A Landau-level droplet of five spin-polarized fermions at L = 34 with Gaussian repulsion: bounds from smaller clusters

Five spin-polarized fermions in the plane are restricted to one Landau level, with orbitals of angular momentum 0, 1, 2, … and total angular momentum L = 34, which leaves 333 states. A pair of relative angular momentum m (odd) has the energy V_m = (1/2)^m, as for a Gaussian potential in the lowest level. Bound the least interaction energy E.

Bounds are rounded outwards (lower ones down, upper ones up), the certificate's constant down, and the first term of each S(x) up. Gaps come from the printed numbers.

The energy is Σ V_m n_m, where n_m ≥ 0 is the mean number of pairs with that m, so conditions on the n_m bound it from below. The m of the 10 pairs sum to 5/2 times the part of L that isn't in the centre of mass, so Σ m n_m ≤ 5·34/2 = 85, a mean m ≤ 17/2. The optimum, on the convex hull of V_m, is n₇ = 2.5 and n₉ = 7.5, with V₇ = 1/128 and V₉ = 1/512, so E ≥ 2.5·(1/128) + 7.5·(1/512) → 0.03.

The guiding-centre structure factor at wave number √x is a mean square. Averaged over directions, that says S(x) = 2.5 exp(x/2) + Σ n_m L_m(x) ≥ 0, with Laguerre's L_m. With the first term rounded up, that optimum has S(0.4) ≈ 3.06 + 2.5·(−0.458) + 7.5·(−0.492) ≈ −1.8. Imposing it at 19 points up to x = 5 gives 0.16, at n₅ ≈ 4.57, n₇ ≈ 2.79, n₁₅ ≈ 1.14 and n₁₇ ≈ 1.50 (rounded afterwards). The rounded certificate is V_m ≥ 0.1112 − 0.00727 m + 0.0164 L_m(0.4) + 0.087 L_m(0.5) for m = 1, 3, …, 33, so E ≥ 10·0.1112 − 0.00727·85 − 0.0164·3.06 − 0.087·3.22 ≥ 0.16.

Clusters give another bound. Let e_k(M) be the least energy of k particles with angular momentum M. Any k of the five have the same energy per pair as the whole, and a mean internal M ≤ 34(k − 1)/4, so the lower convex hull of e_k over all M ≤ 34 bounds that energy. Only M near the mean are listed, but the hull also takes in the others, bounded by diagonalization or by the hull for k − 1.
k = 3, mean M ≤ 17: for M = 12 to 22, e₃ ≥ 0.0885, 0.0885, 0.0885, 0.0354, 0.0354, 0.0354, 0.0145, 0.0145, 0.0145, 0.0058, 0.0058. The hull rests on M = 15 and 18, so E ≥ (10/3)·[(1/3)·0.0354 + (2/3)·0.0145] ≥ 0.07.
k = 4, mean M ≤ 51/2: for M = 21 to 30, e₄ ≥ 0.2966, 0.1796, 0.1796, 0.1768, 0.1768, 0.0975, 0.0975, 0.0971, 0.0971, 0.0526. The hull rests on M = 22 and 26, so E ≥ (10/6)·[(1/8)·0.1796 + (7/8)·0.0975] ≥ 0.17.

From above, the best single configuration, in the orbitals 0, 7, 8, 9, 10, has n₁, n₃, …, n₁₅ ≈ 0.61, 2.06, 2.31, 1.03, 0.60, 0.59, 0.64, 0.91 and, from all its unrounded n_m, E ≤ 0.65. Diagonalization gives 0.01, 2.24, 1.91, 1.51, 1.07, 0.80, 0.66, 0.63 and E ≤ 0.36.
bound | largest matrix | E ≥ | gap/0.36 | time
pairs | 1 | 0.03 | 92% | –
pairs and S(x) | 1 | 0.16 | 56% | 9 ms
k = 3 | 40 | 0.07 | 81% | 10 ms
k = 4 | 249 | 0.17 | 53% | 50 ms

For L = 31 to 36, the best of these methods, rerun at each L, put E in [0.25, 0.45], [0.23, 0.43], [0.20, 0.42], [0.17, 0.36], [0.15, 0.31], [0.14, 0.31].